A one-dimensional complex A₂B with contact forces

The real line holds two bosons A of mass 2 and charge −1 and one particle B of mass 3 and charge 2. H = Σpᵢ²/2mᵢ + Σgᵢⱼδ(xᵢ − xⱼ) over three pairs (ħ = 1), with the charges' products g(AA) = 1 and g(AB) = −2. Is A₂B stable, and where is the bottom E of its spectrum?

Decimal bounds, including those on the margin of stability, are rounded outwards (lower ones down, upper ones up). Percentages come from the printed bounds.

A pair of reduced mass μ has the cusp exp(−κ|x|), with κ = −μg: κ(AA) = −1 × 1 = −1 and κ(AB) = 2 × 6/5 = 12/5. So AB is bound at −½ × 12/5 × 2 = −12/5.

Hall–Post: the internal kinetic energy is the sum of the pairs' relative ones with weights (mᵢ + mⱼ)/7, and each weight divides that pair's energy. Dropping the AA repulsion leaves E ≥ −2 × (12/5)/(5/7) = −168/25 = −6.7200.

Barta: E is at least the least Hψ/ψ of any positive ψ. The product ψ of the three cusps cancels every δ, and decays in each gap at the rate a = Σκ of the pairs spanning it. With vᵢ = −∂ᵢ ln ψ/mᵢ, the two orderings up to reflection have
ordering | a | v | Hψ/ψ = −Σ½mv² | probability
AAB | 7/5, 24/5 | −7/10, −17/10, 8/5 | −49/100 − 289/100 − 96/25 = −361/50 | 7/19
ABA | 7/5, 7/5 | −7/10, 0, 7/10 | −49/100 − 49/100 = −49/50 | 12/19
The least value, in AAB, proves E ≥ −361/50 = −7.2200. The probabilities go as 1/Πa, halved for ABA with no separate mirror image, and averaging gives E ≤ −623/190 ≤ −3.2789.

The v need not be a gradient. Squaring ∂ᵢ + mᵢvᵢ proves E ≥ −max Σ½mv² whenever the separation speeds of two neighbours, before and after their exchange, add up to at least −2g: −2 for AA and 4 for AB. The optimum rounds to this, with v reversed and negated in mirror images.
ordering | v | Σ½mv²
AAB | −0.38, −1.38, 1.18 | 4.1374
ABA | −1.44, 0, 1.44 | 4.1472
In AAB, for instance, AA has 2 × (−1) = −2 and AB has 2.56 + 1.44 = 4 with ABA. Hence E ≥ −4.1472.

For an upper bound, let the rate in a gap depend freely on the two groups that it separates: a = 2 for A–AB and 4.3 for B–A₂.
ordering | probability | v | Σ½mv² | contacts Σga
AAB | 0.4819 | −1, −1.15, 43/30 | 5.404 | 2 − 8.6 = −6.6
ABA | 0.5181 | −1, 0, 1 | 2.000 | −4 − 4 = −8
The unrounded entries give E ≤ −3.6847, and sums of 3, 8 and 24 such functions, with identical particles told apart and then symmetrized, give −3.7893, −3.8125 and −3.8180 (0.68 s).

Against E ≤ −3.8180, relative gaps are 76% for Hall–Post, 89% for Barta and 8.5% for the unrounded v, whose bound is −4.1412 (6 ms). Dropping the AA repulsion lowers that to −5.010. Uncertified, the optimum's multipliers (and the trial state) give probability 0.620 (0.526) to AAB and 0.380 (0.474) to ABA, while ⟨δ⟩ is 0.48 (0.86) for AA and 2.19 (2.12) for AB.

Thresholds are −12/5 for A + AB and 0 for B + A₂. So A₂B is stable, by at least 1.4180 and at most 1.7412, against A + AB.